Exact dimer ground states of a spin-(3/2, 3/2, ½, ½) chain with two dimers per cell

Each cell n ∈ ℤ has spins aₙ, bₙ, cₙ and dₙ of lengths 3/2, 3/2, ½ and ½ (ħ = 1), in that order. With Tₙ = aₙ + bₙ and Uₙ = cₙ + dₙ,

H = D + λV, D = Σₙ [0.5 Tₙ² + Uₙ²], V = Σₙ [cₙ·Tₙ + dₙ·Tₙ − aₙ₊₁·Uₙ].

Singlets on these dimers have energy 0. Bracket the range −λ₋ ≤ λ ≤ λ₊ in which no state is lower.

Bounds are rounded outwards (lower ones down, upper ones up), but values after ≈ are rounded to the nearest. Percentages come from the printed bounds.

If C is a spin, or a sum of spins, outside a dimer of total spin T, and has length at most ℓ, then −r T²/2 ≤ C·T ≤ ℓ T²/2, with r = 1 for ℓ = ½ and ℓ + 1 otherwise, the triplet being the worst case. H ≥ 0 as long as each dimer's term in D pays for its terms in λV.

For λ > 0, the terms of V, grouped by dimer, obey (cₙ + dₙ)·Tₙ ≥ −2 Tₙ²/2 and −aₙ₊₁·Uₙ ≥ −(3/2) Uₙ²/2, so λ₊ ≥ 1/2. H is also the sum of the translates of

0.5 T₁² + U₁² + λ[c₁·T₁ + d₁·T₁ − a₂·U₁],

which on a₁…a₂ first turns negative at |λ| = 1.1400 for total spin ½, 0.9825 for 3/2, 1.3333 for 5/2 and 2.0944 for 7/2 (and no sooner for any other), so λ₊ ≥ 0.982.

Any state with ⟨λV⟩ < 0 wins once |λ| > ⟨D⟩/|⟨V⟩|. Trial states that gained little or nothing are left out. As a product state that repeats every two cells, couple d₁ + a₂ (spin 2) with b₂ to total spin ½, pointing down, so that ⟨d₁·b₂⟩ = −9/8, ⟨a₂·b₂⟩ = −27/8, ⟨dᶻ₁⟩ = −1/4, ⟨aᶻ₂⟩ = −3/4 and ⟨bᶻ₂⟩ = 1/2; likewise d₂ + a₃ with b₃, pointing up; point c₂ up and c₁ down. Per cell this has ⟨D⟩ = 17/8 and ⟨V⟩ = −21/16, so λ₊ ≤ 34/21 ≈ 1.6190. The best state of a finite run, with singlets elsewhere, gives λ₊ ≤ 3/2 on a₁…d₁ (total spin 0) and 1.0704 on a₁…b₂ (0). Matrix-product states of bond dimension χ give λ₊ ≤ 3.1648/2.9715 ≤ 1.0651 (χ = 16). Sharing each term among its copies in a cluster, equally or optimally, gives these lower bounds on λ₊:

best cluster tried of each length | equal shares | optimized | short of 1.0651 by | time
a₁…a₂ | 0.982 | 0.982 | 7.8% | 0.04 s
c₁…d₂ | 0.961 | 0.983 | 7.7% | 0.04 s
c₁…a₃ | 0.835 | 1.036 | 2.7% | 0.08 s
c₁…b₃ | 0.658 | 1.037 | 2.6% | 0.7 s
c₁…c₃ | 0.801 | 1.038 | 2.5% | 3 s

So 1.038 ≤ λ₊ ≤ 1.0651. The lower bound comes from the row c₁…c₃, and the upper from the state with χ = 16, by separate certificates that are not printed.

For λ < 0, the terms of −V, grouped by dimer, obey −(cₙ + dₙ)·Tₙ ≥ −Tₙ²/2 and aₙ₊₁·Uₙ ≥ −(5/2) Uₙ²/2, so λ₋ ≥ 4/5. H is also the sum of the translates of

0.5 T₂² + 0.75 U₁² + 0.25 U₂² + λ[c₂·T₂ + d₂·T₂ − a₂·U₁],

which on c₁…d₂ first turns negative at |λ| = 1.6644 for total spin 0, 1.0000 for 1, 0.9811 for 2 and 1.2894 for 3 (and no sooner for any other), so λ₋ ≥ 0.981.

As a product state that repeats every cell, couple d₁ + b₂ (spin 2) with a₂ to total spin ½, pointing up, so that ⟨d₁·a₂⟩ = −9/8, ⟨a₂·b₂⟩ = −27/8, ⟨dᶻ₁⟩ = 1/4, ⟨bᶻ₂⟩ = 3/4 and ⟨aᶻ₂⟩ = −1/2; point c₁ up. Per cell this has ⟨D⟩ = 17/8 and ⟨V⟩ = 25/16, so λ₋ ≤ 34/25 ≈ 1.3600. Finite runs give λ₋ ≤ 1.2332 on c₁…b₂ (total spin 1), 1.2279 on a₁…b₂ (2) and 1.1109 on c₁…b₃ (2). Matrix-product states give λ₋ ≤ 3.0718/2.8634 ≤ 1.0728 (χ = 4), 2.9296/2.8133 ≤ 1.0414 (χ = 8) and 2.9098/2.7974 ≤ 1.0402 (χ = 16). Clusters give these lower bounds on λ₋:

best cluster tried of each length | equal shares | optimized | short of 1.0402 by | time
a₁…a₂ | 0.7999 | 0.7999 | 23% | 0.02 s
c₁…d₂ | 0.754 | 0.981 | 5.7% | 0.03 s
c₁…a₃ | 0.7999 | 0.9839 | 5.4% | 0.09 s
c₁…b₃ | 0.925 | 1.002 | 3.7% | 0.6 s
c₁…c₃ | 0.990 | 1.011 | 2.8% | 3 s

So 1.011 ≤ λ₋ ≤ 1.0402. The lower bound comes from the row c₁…c₃, and the upper from the state with χ = 16, by separate certificates that are not printed.